CH₃ torsion in acetic formic anhydride: the A–E splitting

The CH₃ group of acetic formic anhydride (SMILES CC(=O)OC=O), with the dihedrals O–C–O–C near 20° and O–C–O–C near 25°, turns about its C–C bond. In cm⁻¹, on 2π-periodic functions,

H = −5.44 d²/dφ² + V, V = 293(1 − cos 3φ)/2 − 58(1 − cos 6φ)/2.

V was fitted to MP2/def2-TZVP energies along a relaxed scan, and F = 5.44 comes from the reduced moment of inertia; the rounded numbers define H.

H mixes the waves exp(imφ) only within a class of m modulo 3. Let E_A and E_E be the lowest levels for m ≡ 0 and m ≡ 1, and bound δ = E_E − E_A. All claims are about this model, not about experiment.

Bounds, including derived ones, are rounded outwards (lower ones down, upper ones up). Widths, ratios and the difference of two Ritz values come from the printed numbers.

With c = cos 3φ, V = 88.5 − 146.5c + 58c² ≥ 0. The positive function exp(bc) has local energy Hψ/ψ = V + 48.96(bc − b²(1 − c²)). At b = 0.7 that is 64.5096 − 112.228c + 81.9904c², least at c = 0.684, so by Barta's inequality both levels are at least 26.1.

In plane waves the diagonal is 5.44m² + 117.5, and m is coupled to m ± 3 by −73.25 and to m ± 6 by 14.5. For E_E keep the 3 waves m = −2, 1, 4, whose diagonal entries are 139.26, 122.94, 204.54. The lowest eigenvector of this block is about (0.547, 0.780, 0.304), and gives E_E ≤ 43.0.

Since V ≥ 0 and E_E ≤ 43, on the omitted waves H − E_E is at least the diagonal matrix 5.44m² − 43, which is 93 at m = −5, 223.56 at m = 7, 305.16 at m = −8 and 501 at m = 10, and larger beyond. Eliminating them (a Schur complement) therefore takes at most Σₘ H_am H_mb/(5.44m² − 43) from the block, as a matrix in a and b. The corners lose 73.25²/93 + 14.5²/305.16 = 58.383 at m = −2 and 73.25²/223.56 + 14.5²/501 = 24.420 at m = 4; the off-diagonal entries beside them lose −11.4 and −4.75, and the diagonal loses 3.20 at m = 1. With 28.6 subtracted from its diagonal, the lowered block has the positive pivots 52.28, 18.01, 1.1. So E_E ≥ 28.6.

Keeping more waves of least |m| in each class gives:

waves | E_A | E_E | δ | width/final δ | time
1 | ≤ 117.5 | ≤ 123.0 | no bound | – | 2 ms
3 | [35.12, 40.89] | [28.6, 43.0] | [−13, 8] | 270 | 8 ms
5 | [37.9780, 37.9848] | [38.043, 38.085] | [0.058, 0.107] | 0.63 | 20 ms
7 | [37.9780, 37.9821] | [38.0550, 38.0609] | [0.072, 0.083] | 0.14 | 30 ms
9 | [37.978635, 37.978647] | [38.055913, 38.055988] | [0.077266, 0.077353] | 0.0011 | 40 ms
11 | [37.97863686, 37.97863718] | [38.05592200, 38.05592230] | [0.07728482, 0.07728544] | 8.0×10⁻⁶ | 60 ms

With 1 wave the omitted floor, 48.96 at |m| = 3, is not above the rounded upper bound 117.5, so E_A has no Schur bound. Barta's bound misses E_A by 12, or 160 times δ, and the Schur bound overtakes it with 3 waves. The two levels' brackets separate with 5 waves. The difference of two Ritz values is no bound: with 3 waves it is 2.1. For acetic formic anhydride the splitting is 2.3169 to 2.3170 GHz, 0.0142 of the free rotor's value 5.44 cm⁻¹.

Changing one thing at a time:

change | waves | E_A | δ | lower end/0.07728482
CD₃ (F = 2.84) | 13 | [26.425, 26.426] | [0.002468, 0.002469] | 0.0319
CT₃ (F = 1.97) | 15 | [21.513, 21.514] | [0.0002134, 0.0002135] | 0.00276
cos 6φ term dropped | 11 | [56.607, 56.608] | [0.0456196, 0.0456199] | 0.590
coefficient 293 lowered to 250 | 11 | [32.246, 32.247] | [0.1421, 0.1422] | 1.84
coefficient 293 raised to 340 | 11 | [43.658, 43.659] | [0.04102, 0.04103] | 0.531

Without the term in cos 6φ H is Mathieu's operator with q = 293/48.96 ≈ 5.98448. The deep-well formula 293.76·√(2/π)·q^(3/4)·exp(−4√q) gives 0.05047, which is 1.11 times the certified 0.0456196.

Gaps and ratios use the printed bounds unless stated. Intermediate decimals and uncertified values are each rounded from full precision. The final splitting is the row with 11 waves.